A hexagon in the magnetic field B = 3

The vertices are (0, 0), (1, 0), (3, 1), (3, 3), (1, 2) and (0, 1). Bound the lowest eigenvalue λ₁ of the continuum (−i∇ − A)², with curl A = B and hard walls.

Bounds, including that on |A|, are rounded outwards (lower ones down, upper ones up). Percentages come from the printed bounds.

The flux is 3×5.5/2π = 2.63 quanta. Take A = B(0.2x − 0.6y + 0.5, 0.4x − 0.2y − 0.5).

corner | A/B | squared
(0, 0) | (0.5, −0.5) | 0.5
(1, 0) | (0.7, −0.1) | 0.5
(3, 1) | (0.5, 0.5) | 0.5
(3, 3) | (−0.7, 0.1) | 0.5
(1, 2) | (−0.5, −0.5) | 0.5
(0, 1) | (−0.1, −0.7) | 0.5

So |A| ≤ 0.708B, and by the triangle inequality no √λₙ moves faster than 0.708 per unit of B. If the bound so carried for level n exceeds Ritz value n − 1, Lehmann–Goerisch restores tight lower bounds below n. Each step thus spends at least one level. At B = 0, where Lehmann–Goerisch starts the chain from Liu's bound on a higher level, 4.3000 ≤ λ₁ ≤ 4.3001. Each row carries one bound to the next field, checks it against the Ritz value below it, and encloses λ₁ there.

at the old B | new B | carried bound | Ritz | λ₁
λ₁₄ ≥ 42.67 | 0.32 | (√42.67 − 0.22656)² ≥ 39.76 | λ₁₃ ≤ 39.52 | 4.307 to 4.308
λ₁₃ ≥ 39.21 | 0.72 | (√39.21 − 0.2832)² ≥ 35.74 | λ₁₂ ≤ 35.44 | 4.338 to 4.339
λ₁₂ ≥ 35.27 | 0.9 | (√35.27 − 0.12744)² ≥ 33.77 | λ₁₁ ≤ 33.62 | 4.359 to 4.360
λ₁₁ ≥ 33.35 | 1.16 | (√33.35 − 0.18408)² ≥ 31.25 | λ₁₀ ≤ 31.02 | 4.398 to 4.399
λ₁₀ ≥ 30.85 | 1.28 | (√30.85 − 0.08496)² ≥ 29.91 | λ₉ ≤ 29.65 | 4.419 to 4.420
λ₉ ≥ 29.53 | 1.78 | (√29.53 − 0.354)² ≥ 25.80 | λ₈ ≤ 25.65 | 4.530 to 4.531
λ₈ ≥ 25.48 | 2.16 | (√25.48 − 0.26904)² ≥ 22.83 | λ₇ ≤ 22.68 | 4.638 to 4.639
λ₇ ≥ 22.56 | 2.54 | (√22.56 − 0.26904)² ≥ 20.07 | λ₆ ≤ 19.97 | 4.766 to 4.767
λ₆ ≥ 19.88 | 3 | (√19.88 − 0.32568)² ≥ 17.08 | λ₅ ≤ 16.47 | 4.94583 to 4.94595

After 9 steps with 556 quintic functions (1.7 s), 4.94583 ≤ λ₁ ≤ 4.94595, a width of 0.019% of the magnetic shift, which is about 4.94595 − 4.3000 = 0.64595. Also 7.420 ≤ λ₂ ≤ 7.422 and 11.00 ≤ λ₃ ≤ 11.01. The Landau bound λ₁ ≥ B reaches 61% of λ₁, and the diamagnetic bound, which is the field-free 4.3000, reaches 87%. Uncertified, the field-free state has the position covariance C ≈ [0.250, 0.098; 0.098, 0.160], so its shift B² det C/tr C ≈ 0.667 in the best linear gauge is 1.03 times the true one.